CO₃²⁹⁺ as a flat trigonal pyramid: a lower bound from the local energy of a combination of Slater functions

An electron moves around these fixed nuclei, with positions (x, y, z) in bohr:
  1: charge 6 at (0, 0, 0.14)
  2: charge 8 at (0.368, 0, −0.02)
  3: charge 8 at (−0.184, 0.319, −0.02)
  4: charge 8 at (−0.184, −0.319, −0.02)
E is the ground-state energy. In atomic units, without the constant repulsion between the nuclei, H = −∇²/2 + V, where V is the sum over the nuclei of −(charge)/(distance from the nucleus). Write Δ for ∇².
A variational calculation with many Gaussians gives E ≈ −82.09 (computed). The task is to prove a lower bound without a basis set.

Terms that are alike share a coefficient, and are written as sums:
  Σ is over all the nuclei
  Σ_A is over nucleus 1
  Σ_B is over nuclei 2, 3 and 4
  Σ_K is over the pairs (1, 2), (1, 3) and (1, 4), 0.40 apart
Inside a sum, a is the electron's distance from the first nucleus and b from the second. So |∇a| = 1 and Δa = 2/a, and c = ∇a·∇b is the cosine of the angle between the directions to the two nuclei. Also r² = x² + y² + z².

For a positive function P, which may have cusps but no kink across a surface, the local energy of φ = P is
  W = Hφ/φ = V − ΔP/(2P).
For any state ψ, integration by parts gives ⟨ψ|H − W|ψ⟩ = ∫|∇ψ − ψ∇φ/φ|²/2 ≥ 0, so E ≥ inf W (Barta's inequality). If P is a linear combination of fixed functions, W ≥ a given bound is one linear constraint on the coefficients for each point, so the best bound comes from linear programs, and needs no integrals. Only a few constraints are active. Adding a multiple of f to P changes W at the rate ((V − W)f − Δf/2)/P. The sum of these rates, weighted by the active constraints' Lagrange multipliers, is the rate at which the best bound starts to change, so it gives the coefficient's sign. The exception is an f that outgrows P far away, as a negative coefficient would then make P negative. Limits are for ε → 0⁺. Where W diverges, the constraint is that its leading coefficient is not negative, and the rates are those of that coefficient. The rates use the printed coefficients. Multipliers and optimized values are only computed. The multipliers add up to 1, apart from those where W diverges, and negligible ones are left out. “Proved” means that P > 0 and W ≥ the bound were verified for all configurations by interval arithmetic on boxes, with 1/r as a coordinate far away, and with each pole bounded through its coefficient. Proved bounds are rounded down, and the gaps and their percentages come from the bounds and E as printed.

Far away, W tends to −k²/2 if P falls off as exp(−kr), so the bound can only approach E if k ≤ √(−2E) ≈ 12.8. Start with equal orbitals on all the nuclei, P = Σ(exp(−11a)). At a nucleus, W has a pole with coefficient 11/P minus the charge. For one nucleus of each kind:
  nucleus 1: P ≈ 1.036, coefficient 4.618
  nucleus 2: P ≈ 1.014, coefficient 2.848
No pole is negative, and E ≥ −111 is proved, which leaves a gap of 29 to the computed E. W is lowest at (0.13, 0, −0.04), 0.22 from nucleus 1, which is constraint (1).

Each new term comes from a scan of simple ones, with exponents and constants sized from the variational calculation. Every candidate in turn is added, with all the coefficients roughly optimized, and is set aside if that fails or makes them very large. One of the rest is picked by how close its bound comes to the computed E, with a penalty for a long formula. The other candidates shown are sampled afterwards, favouring those that gain, but leaving out any that beat it or nearly tie. Pairs of the candidates shown are tried too, though some may be skipped. A pair is kept only if it looks clearly better than those tried that include the term picked and have no tiny coefficient. The search also tries dropping a term that it added earlier. These tries are reported only when they are adopted.

Round 1. About 45 candidates are tried for a term βf, including these:
  f = Σ_B(exp(−11a)), Δf = Σ_B((121 − 22/a) exp(−11a)).
  f = r² exp(−11√(0.03 + r²)), Δf = (6 + 121r⁴/(0.03 + r²) + 11r⁴/((0.03 + r²)√(0.03 + r²)) − 77r²/√(0.03 + r²)) exp(−11√(0.03 + r²)). It outgrows P far away, so β ≥ 0.
  f = Σ_K(exp(−5.5a − 5.5b)), Δf = Σ_K((−11/a − 11/b + 60.5(1 + c)) exp(−5.5a − 5.5b)).
  f = exp(−11√(0.1 + r²)), Δf = (121r²/(0.1 + r²) + 11r²/((0.1 + r²)√(0.1 + r²)) − 33/√(0.1 + r²)) exp(−11√(0.1 + r²)).
  f = r² exp(−11√(0.1 + r²)), Δf = (6 + 121r⁴/(0.1 + r²) + 11r⁴/((0.1 + r²)√(0.1 + r²)) − 77r²/√(0.1 + r²)) exp(−11√(0.1 + r²)). It outgrows P far away, so β ≥ 0.
With all the coefficients optimized again:
  f | rate at (1) | best β | bound
  Σ_B(exp(−11a)) | −1.8 | −0.27 | −110.4
  r² exp(−11√(0.03 + r²)) | −0.052 | no gain (meaning under about 1% of what is left to gain)
  Σ_K(exp(−5.5a − 5.5b)) | 24 | 8.8 | −92.2
  exp(−11√(0.1 + r²)) | 6.6 | 15 | −99.1
  r² exp(−11√(0.1 + r²)) | −0.12 | no gain
Keep Σ_K(exp(−5.5a − 5.5b)), so that P = Σ(exp(−11a)) + β Σ_K(exp(−5.5a − 5.5b)).
With β = 8, E ≥ −92.4 is proved, which leaves a gap of 10.

Round 2. About 45 candidates are tried for a term γf, including these:
  f = Σ_B(exp(−11a)).
  f = Σ_K((a² − b²) exp(−20a)), Δf = Σ_K((−120a + 40b²/a + 400a² − 400b² + 80bc) exp(−20a)).
  f = Σ_K((a + b) exp(−5.5a − 5.5b)), Δf = Σ_K((2/a − 11(a + b)/a + 2/b − 11(a + b)/b − 22(1 + c) + 60.5(1 + c)(a + b)) exp(−5.5a − 5.5b)). It outgrows P far away, so γ ≥ 0.
  f = Σ_B(a² exp(−20a)), Δf = Σ_B((6 − 120a + 400a²) exp(−20a)).
  f = Σ_K(exp(−11b)/(0.5 + a)), Δf = Σ_K((−22/(b(0.5 + a)) + 121/(0.5 + a) − 2/(a(0.5 + a)²) + 22c/(0.5 + a)² + 2/(0.5 + a)³) exp(−11b)).
  f = Σ_K(exp(−5.5a − 5.5b)/(a + b)), Δf = Σ_K((−11/(a(a + b)) − 11/(b(a + b)) + 60.5(1 + c)/(a + b) − 2/(a(a + b)²) − 2/(b(a + b)²) + 22(1 + c)/(a + b)² + 4(1 + c)/(a + b)³) exp(−5.5a − 5.5b)).
  f = Σ_K(ab exp(−5.5a − 5.5b)), Δf = Σ_K((2a/b + 2b/a − 11a(2 + c) − 11b(2 + c) + 2c + 60.5ab(1 + c)) exp(−5.5a − 5.5b)). It outgrows P far away, so γ ≥ 0.
With all the coefficients optimized again:
  f | best γ | bound
  Σ_B(exp(−11a)) | 1.4 | −91.8
  Σ_K((a² − b²) exp(−20a)) | no gain
  Σ_K((a + b) exp(−5.5a − 5.5b)) | 5.0 | −86.9
  Σ_B(a² exp(−20a)) | −15 | −92.0
  Σ_K(exp(−11b)/(0.5 + a)) | no gain
  Σ_K(exp(−5.5a − 5.5b)/(a + b)) | −1.2 | −89.0
  Σ_K(ab exp(−5.5a − 5.5b)) | 16 | −87.9
Keep Σ_K((a + b) exp(−5.5a − 5.5b)), so that P = Σ(exp(−11a)) + β Σ_K(exp(−5.5a − 5.5b)) + γ Σ_K((a + b) exp(−5.5a − 5.5b)).
With γ = 5 and β = 3, E ≥ −87 is proved, which leaves a gap of 4.9.
At the optimum, the active constraints are:
  (1) (0, 0, −0.1), 0.24 from nucleus 1: multiplier 0.5
  (2) (0.29, 0, −0.07), 0.093 from nucleus 2: multiplier 0.5

Round 3. About 40 candidates are tried for a term δf, including these:
  f = Σ_K(exp(−8.8a − 2.2b)), Δf = Σ_K((−17.6/a − 4.4/b + 4.84(17 + 8c)) exp(−8.8a − 2.2b)).
  f = Σ_A(a² exp(−11a)), Δf = Σ_A((6 − 66a + 121a²) exp(−11a)). It outgrows P far away, so δ ≥ 0.
  f = Σ_K(exp(−11a − 5.5b)), Δf = Σ_K((−22/a − 11/b + 151.25 + 121c) exp(−11a − 5.5b)).
  f = Σ_A(exp(−11a)), Δf = Σ_A((121 − 22/a) exp(−11a)).
  f = Σ_K((a − b)² exp(−5.5a − 5.5b)), Δf = Σ_K((4(a − b)/a − 11(a − b)²/a − 4(a − b)/b − 11(a − b)²/b + 4(1 − c) + 60.5(1 + c)(a − b)²) exp(−5.5a − 5.5b)).
  f = Σ_K((a² − b²) exp(−20a)).
  f = Σ_K(exp(−11b)/(0.5 + a)).
With all the coefficients optimized again:
  f | rates at (1), (2) | weighted sum | best δ | bound
  Σ_K(exp(−8.8a − 2.2b)) | −0.97, −3.0 | −2.0 | −0.41 | −86.2
  Σ_A(a² exp(−11a)) | 0.13, −0.098 | 0.016 | 6.0 | −86.9
  Σ_K(exp(−11a − 5.5b)) | −1.1, −0.32 | −0.71 | −1.3 | −86.0
  Σ_A(exp(−11a)) | −1.6, −1.6 | −1.6 | −0.43 | −86.2
  Σ_K((a − b)² exp(−5.5a − 5.5b)) | −0.162, 0.168 | 0.003 | no gain
  Σ_K((a² − b²) exp(−20a)) | 0.55, 0.055 | 0.30 | 0.36 | −86.8
  Σ_K(exp(−11b)/(0.5 + a)) | −2.8, 9.1 | 3.2 | 0.60 | −85.8
Keep Σ_K(exp(−11b)/(0.5 + a)), so that P = Σ(exp(−11a)) + β Σ_K(exp(−5.5a − 5.5b)) + γ Σ_K((a + b) exp(−5.5a − 5.5b)) + δ Σ_K(exp(−11b)/(0.5 + a)).
With δ = 0.6, γ = 9.2 and β = 2.9, E ≥ −85.9 is proved, which leaves a gap of 3.8.

So far, P = Σ(exp(−11a)) + 2.9 Σ_K(exp(−5.5a − 5.5b)) + 9.2 Σ_K((a + b) exp(−5.5a − 5.5b)) + 0.6 Σ_K(exp(−11b)/(0.5 + a))
gives E ≥ −85.9. The gap is 4.6% of the binding energy, −E.

The search went further, and tried other values of k. Those steps are left out, as each gained little or was not proved, but they did lead to a better bound. The best one proved is E ≥ −85.5, which leaves a gap of 3.4, and comes from
  P = Σ(exp(−11a)) + 5.4 Σ_K(exp(−5.5a − 5.5b)) + 18 Σ_K((a + b) exp(−5.5a − 5.5b)) + 1.3 Σ_K(exp(−11b)/(0.5 + a)) + 17 Σ_K((a − b)² exp(−5.5a − 5.5b)).